A particle in an octomino

· A B C D E
F G · · · ·
H · · · · ·

A to H are unit squares. Bound the lowest eigenvalue λ of the continuum −∇² in the lettered region, with ψ = 0 on its walls. How is the kinetic energy shared between the directions?

Bounds, including the ranges in percent, are rounded outwards (lower ones down, upper ones up). Gaps and those ranges come from the printed bounds.

Enlarging the region lowers λ, so the enclosing 6×3 box gives λ ≥ π²(1/36 + 1/9) ≥ 1.370. Rounding it into a disc of the same area 8 also lowers it (Faber–Krahn), so λ ≥ 2.4048²π/8 ≥ 2.271. Along a wall-to-wall chord of length ℓ, the kinetic energy is at least π²/ℓ² per unit probability. Summed over the axis-parallel chords through a point, 1/ℓ² is 1/25 + 1/4 = 29/100 in A; 1/4 + 1/4 = 1/2 in F and G; 1/25 + 1 = 26/25 in B, C, D and E; 1/4 + 1 = 5/4 in H. So λ ≥ 29π²/100 ≥ 2.862.

The inscribed 5×1 rectangle ABCDE gives λ ≤ 26π²/25 ≤ 10.27. A better trial state mixes the normalized ground states of four rectangles, each extended by zero: u₁ on ABCDE (5×1, level 10.27), u₂ on AG (1×2, level 12.34), u₃ on FG (2×1, level 12.34) and u₄ on FH (1×2, level 12.34). Where they overlap, (∫uᵢuⱼ, ∫∇uᵢ·∇uⱼ) is (0.104, 0.300) for u₁u₂; (0.360, 1.78) for u₂u₃ and u₃u₄. These are rounded to the safe side, and ψ = 10u₁ + 8u₂ + 9u₃ + 6u₄ has ∫ψ² ≥ 388.36 and ∫|∇ψ|² ≤ 3757.1, so λ ≤ 9.675.

Hersch's method gives each shared edge its own number p, and adds p∫ψ² over that edge to the energy on one side and −p∫ψ² on the other, which changes nothing in total. Each square then separates into intervals with these Robin coefficients at their ends (∞ at walls), and λ is at least the lowest square's level. The table gives each interval's two coefficients and its ground state, with rounded constants and coordinates measured within the square, and adds up the exact levels, each rounded down.

square | x ends: ground state | y ends: ground state | level ≥
A | (∞, 1.8): sin(2.25x) | (−0.4, ∞): sin(1.26(1−y)) | 5.04 + 1.59 = 6.63
B | (−1.8, 1.8): exp(−1.8x) | (∞, ∞): sin(πy) | −3.24 + 9.86 = 6.62
C | (−1.8, 1.8): exp(−1.8x) | (∞, ∞): sin(πy) | −3.24 + 9.86 = 6.62
D | (−1.8, 1.9): sinh(1.80(1−x) + 1.8) | (∞, ∞): sin(πy) | −3.24 + 9.86 = 6.62
E | (−1.9, ∞): sinh(1.80(1−x)) | (∞, ∞): sin(πy) | −3.24 + 9.86 = 6.62
F | (∞, −0.5): sin(1.17x) | (1.9, ∞): sin(2.27(1−y)) | 1.35 + 5.14 = 6.49
G | (0.5, ∞): sin(1.84(1−x)) | (∞, 0.4): sin(1.79y) | 3.37 + 3.20 = 6.57
H | (∞, ∞): sin(πx) | (∞, −1.9): sinh(1.80y) | 9.86 − 3.24 = 6.62

Hence λ ≥ 6.49, set by F. Subdividing tightens this. Each row below uses the optimal p on its grid for the lower bound, and Rayleigh–Ritz with piecewise biquadratic functions for the upper one. Graded parts grow as 1:3:5:… from both ends.

parts per side | numbers p | functions | lower | upper | gap/upper | time
1 | 7 | 15 | 6.58 | 8.45 | 22% | 7 ms
2 equal | 46 | 93 | 7.34 | 8.32 | 12% | 10 ms
4 equal | 220 | 441 | 7.79 | 8.24 | 5.5% | 30 ms
8 equal | 952 | 1905 | 8.01 | 8.21 | 2.4% | 90 ms
8 graded | 952 | 1905 | 8.09 | 8.20 | 1.3% | 90 ms
16 graded | 3952 | 7905 | 8.159 | 8.188 | 0.35% | 0.4 s

The certificate's 6.49 closes 68% of the gap between the chords' 2.862 and the upper bound 8.188.

Let T be the ground state's kinetic energy along the x axis. Multiplying that term by t is the same as dividing lengths along the axis by √t, and the new level is at most 8.188 + (t − 1)T.

t | lower | upper | hence
0.25 | 4.369 | 4.386 | T ≤ 5.10
0.64 | 6.565 | 6.604 | T ≤ 4.51
0.81 | 7.352 | 7.396 | T ≤ 4.40
1.21 | 8.908 | 8.960 | T ≥ 3.42
1.44 | 9.606 | 9.653 | T ≥ 3.22
4 | 11.358 | 11.363 | T ≥ 1.05

With 8.159 ≤ λ ≤ 8.188, T is 41% to 54% of λ along x (the best trial state has 48.1%).